Choosing moments to bound the energy of a seven-site cluster with 10 bonds in the extended Hubbard model

The seven sites have one orbital each, and the 10 bonds are 1–2–3–4–5–6, 1–5, 1–6, 1–7, 3–7 and 4–6. The Hamiltonian is H = −t Σ hᵢⱼ + U Σ nᵢ↑nᵢ↓ + V Σ (nᵢ − 1)(nⱼ − 1), where hᵢⱼ = Σσ (c†ᵢσ cⱼσ + h.c.) hops along a bond. Here t = 1, U = 3 and V = 1.5 on the bonds, so energies are in units of t.

E₀ is the lowest energy of this finite lattice model with six electrons. Which of 10 families of constraints raise a lower bound on it most cheaply?

Bounds are rounded outwards (lower ones down, upper ones up), and in the table of candidates, shares between 1.5% and 2% are rounded down. Unless stated otherwise, gaps and percentages come from the printed numbers.

The one-electron levels are −2.979, −1.329, −0.652, 0, 1, 1.766 and 2.194, so six free electrons close a shell below a gap of 0.652, at a total of −9.92. With the interaction, the best determinant found gives E₀ ≤ −8.562, and a Lanczos vector of spin 0 over 1225 determinants gives E₀ ≤ −8.869. Their difference, 0.307, serves as the correlation energy.

A ground state makes the matrix ⟨A†B⟩ positive semidefinite for A, B in any list of operators, and has ⟨A†(Σnᵢ − 6)⟩ = 0, so the least ⟨H⟩ under these conditions is a lower bound. The first list has 1, cᵢσ, nᵢ, nᵢ↑nᵢ↓, cᵢ↑cᵢ↓, the spins Sᵢ and their adjoints. Averaging over spin rotations and the four permutations of the sites that preserve H leaves 92 unknown moments, and the bound is −11.151. No state has the optimal moments found. They make site 1 empty, single and double with probabilities p₀ = 0.362, p₁ = 0.000 and p₂ = 0.638, for which Cauchy–Schwarz limits √(⟨h₁₂⟩² + ⟨h₁₅⟩² + ⟨h₁₆⟩² + ⟨h₁₇⟩²) to √(8p₁)(√p₀ + √p₂) = 0.00, yet they have √(0.971² + 0.708² + 0.708² + 0.971²) = 1.70.

At site 3 the equations of motion are
  [c₃↑, H] = −c₂↑ − c₄↑ − c₇↑ + 3n₃↓c₃↑ + φc₃↑,
  [n₃↓c₃↑, H] = 3n₃↓c₃↑ + φn₃↓c₃↑ − (n₃↓c₂↑ − S⁻₃c₂↓ + c†₂↓c₃↑c₃↓) − (n₃↓c₄↑ − S⁻₃c₄↓ + c†₄↓c₃↑c₃↓) − (n₃↓c₇↑ − S⁻₃c₇↓ + c†₇↓c₃↑c₃↓),
where φ = 1.5(n₂ − 1) + 1.5(n₄ − 1) + 1.5(n₇ − 1) is the potential of the other sites.
They suggest some of these 10 candidates, each taken together with adjoints, spin-rotated images and i ↔ j:
- Hubbard operators: nᵢ↓cᵢ↑ on the 7 sites
- bond hops: c†ᵢσ cⱼσ′ on the 10 bonds
- bond pairs: cᵢσ cⱼσ′ on the 10 bonds
- spin-dressed electrons: Sᶻᵢcⱼ↑ + S⁻ᵢcⱼ↓ on the 10 bonds
- pair-dressed holes: c†ⱼ↓cᵢ↑cᵢ↓ on the 10 bonds
- exchange operators: Sᵢ·Sⱼ on the 10 bonds
- spin twists: Sᵢ×Sⱼ on the 10 bonds
- distant charge dressings: nᵢcₖ↑ on the 11 pairs i, k two bonds apart
- distant pair dressings: c†ₖ↓cᵢ↑cᵢ↓ on the 11 pairs i, k two bonds apart
- three-site density matrices: ρ ⪰ 0 on the 16 connected triples

Each round tries every candidate left. The table gives the share of the remaining gap that it closes, and in brackets the moments that it adds. Of those that close at least 2% and a third of the round's largest share, the best per added moment is kept. A row ends when its family is kept. We stop after six rounds. Figures for sets whose bounds aren't printed use unrounded values.

candidate | round 1 | round 2 | round 3 | round 4 | round 5 | round 6
Hubbard operators | 24% (34) | 3% (23) | 47% (42)
bond hops | 77% (137)
bond pairs | 25% (73) | 6% (32) | 6% (32) | 3% (32) | 6% (32) | 2% (20)
spin-dressed electrons | 1% (126) | 3% (88) | 18% (216) | 23% (222)
pair-dressed holes | 14% (113) | 3% (76) | 13% (204) | 17% (222) | 28% (277)
exchange operators | 0% (63) | 0.2% (107) | 1.9% (107) | 0.2% (101) | 1.9% (60) | 3% (60)
spin twists | 0% (18) | 0.1% (56) | 0.2% (56) | 1% (50) | 0.2% (32) | 1% (32)
distant charge dressings | 50% (127) | 17% (101)
distant pair dressings | 11% (116) | 0% (102) | 9% (183) | 9% (219) | 11% (284) | 30% (249)
three-site density matrices | 54% (542) | 23% (458) | 29% (441) | 21% (423) | 26% (339) | 30% (262)

round | added | moments | largest block | seconds for the kept set | E₀ ≥ | gap/correlation energy
1 | bond hops | 229 | 21 | 0.1 | −9.402 | 174%
2 | distant charge dressings | 330 | 21 | 0.2 | −9.309 | 143%
3 | Hubbard operators | 372 | 21 | 0.2 | −9.102 | 76%
4 | spin-dressed electrons | 594 | 32 | 0.3 | −9.049 | 59%
5 | pair-dressed holes | 871 | 43 | 0.8 | −8.998 | 42%
6 | distant pair dressings | 1120 | 54 | 1.5 | −8.959 | 29%

The Hubbard operators work together with the distant charge dressings: they raise the bound by 0.017 in round 2, but by 0.207 in round 3. Once the bond hops are in, the gain from three-site density matrices falls from 1.238 to 0.123. Leaving one family out of the final set multiplies its gap by 1.76 (bond hops), 4.5 (distant charge dressings), 2.3 (Hubbard operators), 1.66 (spin-dressed electrons), 1.78 (pair-dressed holes) and 1.43 (distant pair dressings).

Here are some uncertified moments of the optima found, beside the symmetry-averaged trial state's. Some spin correlations are left out.

moment | round 1 | round 2 | round 6 | trial state
⟨n₁⟩ | 1.242 | 1.277 | 1.428 | 1.478
⟨n₂⟩ | 0.630 | 0.597 | 0.459 | 0.415
⟨n₃⟩ | 1.129 | 1.176 | 1.318 | 1.371
⟨n₄⟩ | 0.992 | 0.977 | 0.979 | 0.970
⟨n₅⟩ | 0.689 | 0.688 | 0.679 | 0.676
⟨n₁↑n₁↓⟩ | 0.418 | 0.395 | 0.511 | 0.538
⟨n₂↑n₂↓⟩ | 0.043 | 0.014 | 0.023 | 0.019
⟨n₃↑n₃↓⟩ | 0.332 | 0.315 | 0.435 | 0.462
⟨n₄↑n₄↓⟩ | 0.183 | 0.158 | 0.210 | 0.207
⟨n₅↑n₅↓⟩ | 0.077 | 0.070 | 0.083 | 0.086
⟨h₁₂⟩ | 0.925 | 0.897 | 0.868 | 0.876
⟨h₁₅⟩ | 0.717 | 0.701 | 0.644 | 0.624
⟨h₂₃⟩ | 0.977 | 0.968 | 0.937 | 0.943
⟨h₃₄⟩ | 1.082 | 1.062 | 1.052 | 1.062
⟨h₄₅⟩ | 0.944 | 0.946 | 1.004 | 1.039
⟨h₅₆⟩ | 1.328 | 1.317 | 1.316 | 1.327
⟨S₁·S₂⟩ | – | – | −0.082 | −0.077
⟨S₁·S₅⟩ | – | – | −0.047 | −0.040
⟨S₂·S₃⟩ | – | – | −0.094 | −0.090
⟨S₃·S₄⟩ | – | – | −0.145 | −0.133
⟨S₄·S₅⟩ | – | – | −0.119 | −0.120
⟨S₅·S₆⟩ | – | – | −0.210 | −0.205

With the multipliers checked in interval arithmetic, the families kept give −8.959 ≤ E₀ ≤ −8.869. For other values of V, here is the bracket with the first list and Hubbard operators, and the share of it that one more family closes.

V | 0 | 0.375 | 0.75 | 3
E₀ ≤ | −6.742 | −7.017 | −7.464 | −14.552
E₀ ≥ | −7.535 | −8.049 | −8.639 | −16.618
bond hops | 1% | 20% | 35% | 80%
bond pairs | 0% | 0.1% | 0.3% | 16%
spin-dressed electrons | 51% | 33% | 18% | 4%
pair-dressed holes | 2% | 3% | 3% | 6%
exchange operators | 0% | 0% | 0% | 0%
spin twists | 0% | 0% | 0% | 0%
distant charge dressings | 11% | 38% | 60% | 81%
distant pair dressings | 10% | 21% | 20% | 19%
three-site density matrices | 39% | 49% | 47% | 55%